Four spins coupled to three boson modes

X and Z are Pauli matrices, a string is a product of them, and a₁, a₂ and a₃ annihilate bosons. Enclose the lowest eigenvalue E₀ of
  (a) H = −3X₁ − X₂ − 2X₃ − 4X₄ + 2a₁†a₁ + (a₁ + a₁†)(Z₁ + 2Z₂) + a₂†a₂ + (a₂ + a₂†)(2Z₁ + Z₃) + 2a₃†a₃ + (a₃ + a₃†)(−Z₂ + Z₄)
  (b) H = −2X₁ − X₂ − 4X₃ − 3X₄ + a₁†a₁ + (a₁ + a₁†)(Z₁ + Z₂) + a₂†a₂ + (a₂ + a₂†)(Z₁ + Z₃) + a₃†a₃ + (a₃ + a₃†)(Z₂ + Z₄)
  (c) H = −X₁ − 2X₂ − 4X₃ − 3X₄ + a₁†a₁ + (a₁ + a₁†)(Z₁ + 2Z₂) + 4a₂†a₂ + (a₂ + a₂†)(−Z₁ + Z₃) + a₃†a₃ + (a₃ + a₃†)(Z₂ + Z₄)
  (d) H = −X₁ − 2X₂ − 2X₃ − X₄ + a₁†a₁ + (a₁ + a₁†)(2Z₁ + Z₂) + a₂†a₂ + (a₂ + a₂†)(Z₁ + Z₃) + 2a₃†a₃ + (a₃ + a₃†)(−Z₂ + 2Z₄)

Bounds are rounded outwards (lower ones down, upper ones up). Percentages come from the rounded numbers as printed.

(a) A mode of frequency ω that couples to a spin operator Q has ωa†a + (a + a†)Q = ω(a + Q/ω)†(a + Q/ω) − Q²/ω. The first term is nonnegative, and is dropped. Here Q²/ω is
  (Z₁ + 2Z₂)²/2 = 5/2 + 2Z₁Z₂, for a₁
  (2Z₁ + Z₃)²/1 = 5 + 4Z₁Z₃, for a₂
  (−Z₂ + Z₄)²/2 = 1 − Z₂Z₄, for a₃
so H ≥ −17/2 + K, with K = −3X₁ − X₂ − 2X₃ − 4X₄ − 2Z₁Z₂ − 4Z₁Z₃ + Z₂Z₄. On any set of mutually anticommuting strings P, Σ⟨P⟩² ≤ 1, because the operator Σ⟨P⟩P has the mean Σ⟨P⟩² and squares to that same number. These inequalities can be added with weights. The weighted sets
  1 × {X₁, Z₁Z₂}
  1 × {X₂, Z₁Z₂}
  2 × {X₁, Z₁Z₃}
  2 × {X₃, Z₁Z₃}
  3 × {X₄, Z₂Z₄}
add up to 3⟨X₁⟩² + ⟨X₂⟩² + 2⟨X₃⟩² + 3⟨X₄⟩² + 2⟨Z₁Z₂⟩² + 4⟨Z₁Z₃⟩² + 3⟨Z₂Z₄⟩² ≤ 9. By Cauchy–Schwarz, with each squared coupling divided by its coefficient in that sum,
  ⟨K⟩² ≤ 9·(9/3 + 1 + 4/2 + 16/3 + 4/2 + 16/4 + 1/3) = 159,
so E₀ ≥ −17/2 − √159 ≥ −21.1096.

For an upper bound, give the spins (⟨Z⟩, ⟨X⟩) = (−0.96, 0.28), (−1, 0), (−0.96, 0.28), (0.28, 0.96), so that ⟨Q⟩ is −2.96 for a₁, −2.88 for a₂ and 1.28 for a₃. A coherent state with a = −⟨Q⟩/ω adds −⟨Q⟩²/ω, and ⟨H⟩ = −3·0.28 − 2·0.28 − 4·0.96 − 0.5·8.7616 − 8.2944 − 0.5·1.6384 = −18.7344.

Hence −21.1096 ≤ E₀ ≤ −18.7344, a gap of 13% of the trial energy's depth below the mean over all spin states with no bosons (at 0).

(b) Here Q²/ω is
  (Z₁ + Z₂)²/1 = 2 + 2Z₁Z₂, for a₁
  (Z₁ + Z₃)²/1 = 2 + 2Z₁Z₃, for a₂
  (Z₂ + Z₄)²/1 = 2 + 2Z₂Z₄, for a₃
so H ≥ −6 + K, with K = −2X₁ − X₂ − 4X₃ − 3X₄ − 2Z₁Z₂ − 2Z₁Z₃ − 2Z₂Z₄. The weighted sets
  2 × {X₁, Z₁Z₂}
  1 × {X₂, Z₁Z₂}
  4 × {X₃, Z₁Z₃}
  3 × {X₄, Z₂Z₄}
add up to 2⟨X₁⟩² + ⟨X₂⟩² + 4⟨X₃⟩² + 3⟨X₄⟩² + 3⟨Z₁Z₂⟩² + 4⟨Z₁Z₃⟩² + 3⟨Z₂Z₄⟩² ≤ 10. By Cauchy–Schwarz,
  ⟨K⟩² ≤ 10·(4/2 + 1 + 16/4 + 9/3 + 4/3 + 4/4 + 4/3) = 410/3,
so E₀ ≥ −17.6905.

For an upper bound, give the spins (⟨Z⟩, ⟨X⟩) = (−0.96, 0.28), (−1, 0), (−0.6, 0.8), (−0.8, 0.6), so that ⟨Q⟩ is −1.96 for a₁, −1.56 for a₂ and −1.8 for a₃. Then ⟨H⟩ = −2·0.28 − 4·0.8 − 3·0.6 − 3.8416 − 2.4336 − 3.24 = −15.0752.

Hence −17.6905 ≤ E₀ ≤ −15.0752, a gap of 17% of the trial energy's depth below the mean over all spin states with no bosons (at 0).

(c) Here Q²/ω is
  (Z₁ + 2Z₂)²/1 = 5 + 4Z₁Z₂, for a₁
  (−Z₁ + Z₃)²/4 = 1/2 − (1/2)Z₁Z₃, for a₂
  (Z₂ + Z₄)²/1 = 2 + 2Z₂Z₄, for a₃
so H ≥ −15/2 + K, with K = −X₁ − 2X₂ − 4X₃ − 3X₄ − 4Z₁Z₂ + (1/2)Z₁Z₃ − 2Z₂Z₄. The weighted sets
  2 × {X₁, Z₁Z₂}
  4 × {X₂, Z₁Z₂}
  5 × {X₃, Z₁Z₃}
  4 × {X₄, Z₂Z₄}
add up to 2⟨X₁⟩² + 4⟨X₂⟩² + 5⟨X₃⟩² + 4⟨X₄⟩² + 6⟨Z₁Z₂⟩² + 5⟨Z₁Z₃⟩² + 4⟨Z₂Z₄⟩² ≤ 15. By Cauchy–Schwarz,
  ⟨K⟩² ≤ 15·(1/2 + 4/4 + 16/5 + 9/4 + 16/6 + (1/4)/5 + 4/4) = 160,
so E₀ ≥ −15/2 − 4√10 ≥ −20.1492.

For an upper bound, give the spins (⟨Z⟩, ⟨X⟩) = (−0.96, 0.28), (−1, 0), (0, 1), (−0.8, 0.6), so that ⟨Q⟩ is −2.96 for a₁, 0.96 for a₂ and −1.8 for a₃. Then ⟨H⟩ = −0.28 − 4 − 3·0.6 − 8.7616 − 0.25·0.9216 − 3.24 = −18.312.

Hence −20.1492 ≤ E₀ ≤ −18.312, a gap of 10% of the trial energy's depth below the mean over all spin states with no bosons (at 0).

(d) Here Q²/ω is
  (2Z₁ + Z₂)²/1 = 5 + 4Z₁Z₂, for a₁
  (Z₁ + Z₃)²/1 = 2 + 2Z₁Z₃, for a₂
  (−Z₂ + 2Z₄)²/2 = 5/2 − 2Z₂Z₄, for a₃
so H ≥ −19/2 + K, with K = −X₁ − 2X₂ − 2X₃ − X₄ − 4Z₁Z₂ − 2Z₁Z₃ + 2Z₂Z₄. The weighted sets
  3 × {X₁, Z₁Z₂}
  5 × {X₂, Z₁Z₂}
  5 × {X₃, Z₁Z₃}
  1 × {X₂, Z₂Z₄}
  3 × {X₄, Z₂Z₄}
add up to 3⟨X₁⟩² + 6⟨X₂⟩² + 5⟨X₃⟩² + 3⟨X₄⟩² + 8⟨Z₁Z₂⟩² + 5⟨Z₁Z₃⟩² + 4⟨Z₂Z₄⟩² ≤ 17. By Cauchy–Schwarz,
  ⟨K⟩² ≤ 17·(1/3 + 4/6 + 4/5 + 1/3 + 16/8 + 4/5 + 4/4) = 1513/15,
so E₀ ≥ −19.5433.

For an upper bound, give the spins (⟨Z⟩, ⟨X⟩) = (−1, 0), (−0.96, 0.28), (−0.8, 0.6), (0.96, 0.28), so that ⟨Q⟩ is −2.96 for a₁, −1.8 for a₂ and 2.88 for a₃. Then ⟨H⟩ = −2·0.28 − 2·0.6 − 0.28 − 8.7616 − 3.24 − 0.5·8.2944 = −18.1888.

Hence −19.5433 ≤ E₀ ≤ −18.1888, a gap of 7.4% of the trial energy's depth below the mean over all spin states with no bosons (at 0).